Sums of squares for a spin-½ chain of period two with XXZ, ZX, X and Z terms

Each cell n ∈ ℤ has two spins ½, with Pauli matrices (Xₙ, Yₙ, Zₙ) and (X′ₙ, Y′ₙ, Z′ₙ), and

H = Σₙ [−X′ₙXₙ₊₁Z′ₙ₊₁ − Z′ₙXₙ₊₁ + Xₙ + 0.25 Zₙ].

Bound the ground-state energy per cell, e, by writing H as a constant plus squares.

Bounds are rounded outwards (lower ones down, upper ones up), but values after ≈ are rounded to the nearest. Gaps come from the printed numbers.

Term by term, e ≥ −3.25. Anticommuting terms do better: (−X′₁X₂Z′₂ − Z′₁X₂ + 0.25Z₂)² = 2.0625, which leaves X₁, so e ≥ −√2.0625 − 1 ≥ −2.437.

A square A†A has a nonnegative mean, and a Pauli string's lies in [−1, 1]. Write ≃ for equality once summed over translates.
A = 12 + 12X₁ + Z₁ has A†A = 289 + 288X₁ + 24Z₁.
B = 9 + Z₂ − 6Z′₁X₂ − 6X′₁X₂Z′₂ has B†B = 154 + 18Z₂ − 108Z′₁X₂ − 108X′₁X₂Z′₂ ≃ 154 + 18Z₁ − 108Z′₁X₂ − 108X′₁X₂Z′₂.
The summand of H is then ≃ (1/288) A†A + (1/108) B†B − 2099/864, so e ≥ −2099/864 ≈ −2.4294.

Matrix-product states of bond dimension χ give e ≤ −2.35092 (χ = 2) and −2.35107 (χ = 4 to 32). From its unrounded means, the best has ⟨A†A⟩ = 0.156 and ⟨B†B⟩ = 8.4. With their weights these contribute 0.0005 + 0.0778 = 0.0783, which up to rounding is its excess over −2099/864. The best product state found has −2.31259, which puts the correlation energy at about 0.03848. Gaps to −2.35107 below are fractions of that.

A semidefinite program finds the best squares built from all strings, of limited length, in a window of sites (ordered 1, 1′, 2, …), with leftover terms of H bounded by their size:

most factors | most sites spanned | window | strings | e ≥ | gap | time
1 | 1 | 4 | 13 | −3.016 | 17× | 0.01 s
1 | 1 | 12 | 37 | −3.016 | 17× | 0.02 s
2 | 2 | 4 | 40 | −2.428 | 200% | 0.03 s
2 | 2 | 10 | 112 | −2.383 | 83% | 0.7 s
2 | 3 | 6 | 100 | −2.3568 | 15% | 0.6 s
3 | 3 | 4 | 112 | −2.428 | 200% | 0.2 s
3 | 3 | 6 | 208 | −2.3568 | 15% | 6 s
2 | 3 | 10 | 184 | −2.35132 | 0.65% | 7 s

So −2.35132 ≤ e ≤ −2.35107. The lower bound comes from the row (2, 3, 10), by a separate certificate that is not printed.

uncertified mean | best row's optimum | trial state
X′ₙXₙ₊₁Z′ₙ₊₁ | 0.512 | 0.511
Z′ₙXₙ₊₁ | 0.818 | 0.819
Xₙ | −0.994 | −0.994
Zₙ | −0.110 | −0.110